Certifying the spin gap of a C₁₂H₁₂ non-Kekulé diradical with one square in the Hubbard model

The molecule is C₁₂H₁₂, with the SMILES [CH2]C=CC=C(C([CH2])=C)C1=CC=C1. Its 12 carbons, numbered in that order, have one π orbital each, and the 12 bonds are 1–2–…–7, 9–10–11–12, 5–9, 6–8 and 9–12. The Hamiltonian is H = −t Σ hᵢⱼ + U Σ nᵢ↑nᵢ↓, where hᵢⱼ = Σσ (c†ᵢσ cⱼσ + h.c.) hops along a bond. Here t = 1 and U = 3, so energies are in units of t.

For 12 π electrons in this finite lattice model, E(S) is the lowest energy with total spin S. Which spin lies lowest, and by how much?

Bounds are rounded outwards (lower ones down, upper ones up). Gaps and ratios come from the rounded numbers.

The Hückel levels are ±2.317, ±1.800, ±1.561, ±0.916, ±0.335 and 0 (twice), so 12 free electrons leave an open shell, with two in the two orbitals at 0. That level is spanned by |7⟩ − |8⟩ and |10⟩ − |12⟩, which share no atom. Atoms 1, 3, 5, 7, 8, 10 and 12 form one sublattice, against five in the other, so Lieb's theorem gives S = 1, but not the size of the gap. The table has the first four of the seven possible spins.

S | multiplets | free electrons | E(S) ≤ (Lanczos vector)
0 | 226,512 | −13.86 | −7.639
1 | 382,239 | −13.86 | −7.692
2 | 196,625 | −13.19 | −7.257
3 | 44,044 | −11.36 | −6.264

The trial states suggest Δ = E(0) − E(1) ≈ 0.053, but a positive lower bound on Δ needs a lower bound on E(0) above −7.692. We minimize ⟨H⟩ over moments for which ⟨A†B⟩ is a positive semidefinite matrix, and verify the dual solution in interval arithmetic. The sector enters as ⟨A†Z⟩ = 0 for Z = Σnᵢ − 12 and the total Sᶻ − S and S⁺, which annihilate a multiplet's top state. Moments are averaged over particle–hole conjugation and the four permutations of the atoms that preserve H. Rung 0 draws A and B from 1, cᵢσ, nᵢ, nᵢ↑nᵢ↓, cᵢ↑cᵢ↓ and the spins Sᵢ, and each later rung adds a family, all together with adjoints, spin-rotated images and i ↔ j.

rung | added | moments | seconds | E(0) ≥ | E(1) ≥ | Δ ≥ | Δ ≤
0 | – | 223 and 394 | 0.4 | −13.861 | −13.861 | −6.169 | 6.222
1 | nᵢ↓cᵢ↑ on the 12 atoms | 290 and 533 | 0.5 | −8.747 | −8.535 | −1.055 | 0.896
2 | Sᶻᵢcⱼ↑ + S⁻ᵢcⱼ↓ on the 12 bonds | 508 and 1002 | 2.1 | −8.101 | −8.021 | −0.409 | 0.382
3 | Sᶻᵢcₖ↑ + S⁻ᵢcₖ↓ on the 13 pairs i, k two bonds apart | 908 and 1845 | 9.1 | −7.890 | −7.882 | −0.198 | 0.243
4 | c†ⱼ↓cᵢ↑cᵢ↓ on the 12 bonds | 1361 and 2796 | 23 | −7.884 | −7.874 | −0.192 | 0.235
5 | nᵢcⱼ↑ on the 12 bonds | 1902 and 3944 | 56 | −7.841 | −7.829 | −0.149 | 0.190

No rung proves Δ > 0: the last leaves 0.202 between the bounds on E(0), which is 3.8 times the expected gap. The differences of each rung's two lower bounds, −0.212, −0.080, −0.008, −0.010 and −0.012 from rung 1 on, are only estimates, and rungs 1, 2, 3, 4 and 5 have the sign opposite to the trial states'.

Fixing Sᶻ = 0 alone could never prove this order, since the triplet has such a component too. At rung 3 the bound with no condition on the spin is −7.908, against −7.890 for S = 0.

Some uncertified moments at rung 5, beside the symmetry-averaged trial states', are:

moment | S = 0, optimum | S = 0, trial | S = 1, optimum | S = 1, trial
⟨Sᶻ₁⟩ | 0.000 | 0.000 | 0.077 | 0.077
⟨Sᶻ₂⟩ | 0.000 | 0.000 | −0.027 | −0.038
⟨Sᶻ₃⟩ | 0.000 | 0.000 | 0.071 | 0.089
⟨Sᶻ₄⟩ | 0.000 | 0.000 | −0.038 | −0.064
⟨Sᶻ₅⟩ | 0.000 | 0.000 | 0.076 | 0.113
⟨Sᶻ₆⟩ | 0.000 | 0.000 | −0.089 | −0.106
⟨Sᶻ₇⟩ | 0.000 | 0.000 | 0.299 | 0.320
⟨Sᶻ₉⟩ | 0.000 | 0.000 | −0.060 | −0.112
⟨h₁₂⟩ | 1.360 | 1.433 | 1.363 | 1.431
⟨h₂₃⟩ | 0.914 | 0.836 | 0.907 | 0.838
⟨h₃₄⟩ | 1.248 | 1.306 | 1.248 | 1.302
⟨h₄₅⟩ | 0.945 | 0.869 | 0.938 | 0.868
⟨h₅₆⟩ | 0.758 | 0.623 | 0.751 | 0.713
⟨h₅₉⟩ | 1.071 | 1.203 | 1.069 | 1.117
⟨h₆₇⟩ | 1.079 | 1.117 | 1.081 | 1.095
⟨h₉,₁₀⟩ | 0.764 | 0.696 | 0.764 | 0.731
electrons per orbital at −0.916 | 1.789 | 1.798 | 1.781 | 1.776
electrons per orbital at −0.335 | 1.532 | 1.651 | 1.519 | 1.579
electrons per orbital at 0.000 | 1.000 | 1.000 | 1.000 | 1.000
electrons per orbital at 0.335 | 0.468 | 0.349 | 0.481 | 0.421

For other values of U the first rungs give these lower bounds on Δ.

U | E(1) ≤ | E(0) ≤ | difference | rung 1 | rung 2 | rung 3
1 | −11.343 | −11.339 | 0.004 | −0.352 | −0.127 | −0.051
2 | −9.294 | −9.272 | 0.022 | −0.755 | −0.288 | −0.134
4 | −6.470 | −6.389 | 0.081 | −1.227 | −0.470 | −0.222
8 | −3.797 | −3.713 | 0.084 | −1.237 | −0.428 | −0.159
16 | −2.009 | −1.961 | 0.048 | −0.833 | −0.254 | −0.064